Excited levels of a sum of inverse powers, bounded by tangent power laws

In the continuum in three dimensions, H = −∇² + V(r) (ħ = 1, mass ½), with V(r) = −2/r − 3/r^(3/2). A level (n,ℓ) has n radial nodes and angular momentum ℓ. Bound (0,5), (1,4), (2,2), (0,6), (2,3), (4,0), (1,5), (3,4) and (0,20), with errors relative to each level's binding energy.

Bounds are rounded outwards (lower ones down, upper ones up). Errors and gaps come from the printed numbers.

Here V′ = 4.5/r^(5/2) + 2/r² is positive, and V″ = −11.25/r^(7/2) − 4/r³. If V is a convex function of h(r), each tangent c + a h lies below V and bounds every level from below, by min–max. Concavity gives upper bounds. Any contact radius t is valid. The tables round the best t, and give the tangent's a and c, the level in the potential a h, and the bound that results. Errors are measured from the middle of the node count's intervals, in the last table.

For h = −1/r, rV″ + 2V′ = −2.25/r^(5/2) is negative, so V is concave in h. Then a = 4.5/√t + 2 and c = 1.5/t^(3/2). The Coulomb levels give E ≤ c − 0.25a²/N², with N = n + ℓ + 1. This is best where t³V′ = 4.5√t + 2t equals 2N².
level | N | t | a | c | level of a h | upper | error
(0,5) | 6 | 25 | 2.9000 | 0.012000 | −0.058403 | −0.04640 | 1.8%
(1,4) | 6 | 25 | 2.900 | 0.01200 | −0.05840 | −0.0464 | 5.9%
(2,2) | 5 | 16 | 3.125 | 0.02344 | −0.09766 | −0.0742 | 17%
(0,6) | 7 | 36 | 2.7500 | 0.0069444 | −0.0385842 | −0.03163 | 1.3%
(2,3) | 6 | 25 | 2.900 | 0.01200 | −0.05840 | −0.0464 | 11%
(4,0) | 5 | 16 | 3.125 | 0.0234 | −0.0977 | −0.074 | 46%
(1,5) | 7 | 36 | 2.750 | 0.00694 | −0.03858 | −0.0316 | 4.3%
(3,4) | 8 | 48 | 2.6495 | 0.00451 | −0.02742 | −0.0229 | 8.9%
(0,20) | 21 | 400 | 2.22500 | 0.00018750 | −0.00280648 | −0.0026189 | 0.14%

For h = −1/r^(3/2), rV″ + 5V′/2 = 1/r² is positive, so V is convex in h. Then a = 3 + 4√t/3 and c = −2/(3t). By scaling, E ≥ c + ε a⁴, where ε is a node-count bound for −∇² − 1/r^(3/2).
level | ε | t | a | c | level of a h | lower | error
(0,5) | −0.0000026274 | 23 | 9.394 | −0.02899 | −0.02046 | −0.0495 | 4.8%
(1,4) | −0.0000036803 | 20 | 8.963 | −0.03333 | −0.02375 | −0.0571 | 16%
(2,2) | −0.00002039 | 10.1 | 7.2374 | −0.06601 | −0.05594 | −0.1220 | 37%
(0,6) | −0.0000010193 | 34 | 10.775 | −0.01961 | −0.01374 | −0.0334 | 4.2%
(2,3) | −0.0000054596 | 17.4 | 8.562 | −0.03831 | −0.02934 | −0.0677 | 30%
(4,0) | −0.00008987 | 5.3 | 6.070 | −0.1258 | −0.1220 | −0.248 | 80%
(1,5) | −0.0000013525 | 30 | 10.303 | −0.02222 | −0.01524 | −0.0375 | 14%
(3,4) | −0.0000010267 | 34 | 10.775 | −0.01961 | −0.01384 | −0.0335 | 33%
(0,20) | −0.0000000012827 | 390 | 29.331 | −0.0017094 | −0.0009494 | −0.002659 | 1.4%

A validated node count gives the true levels. They are shown with the gap between the best bounds above, the uncertified mean radius, and the local power 1 + rV″/V′ there:
level | E between | envelope gap | ⟨r⟩ | power
(0,5) | −0.047241 and −0.047240 | 6.6% | 26.7 | −1.15
(1,4) | −0.04932 and −0.04931 | 22% | 29.4 | −1.15
(2,2) | −0.08937 and −0.08936 | 53% | 19.6 | −1.17
(0,6) | −0.032052 and −0.032051 | 5.5% | 38.0 | −1.13
(2,3) | −0.05217 and −0.05216 | 41% | 30.8 | −1.14
(4,0) | −0.1382 and −0.1381 | 126% | 14.7 | −1.18
(1,5) | −0.033031 and −0.033030 | 18% | 41.6 | −1.13
(3,4) | −0.02513 and −0.02512 | 42% | 61.4 | −1.11
(0,20) | −0.00262248 and −0.00262247 | 1.5% | 406 | −1.05

Of the eight steps between these levels in order of energy, the envelopes prove (2,2) < (2,3), (0,5) < (1,5) and (3,4) < (0,20). Concavity in −1/r itself (Baumgartner–Grosse–Martin) puts (1,4) below (0,5), (2,3) below (1,4) and (1,5) below (0,6), in fact by 0.0021, 0.0029 and 0.00098.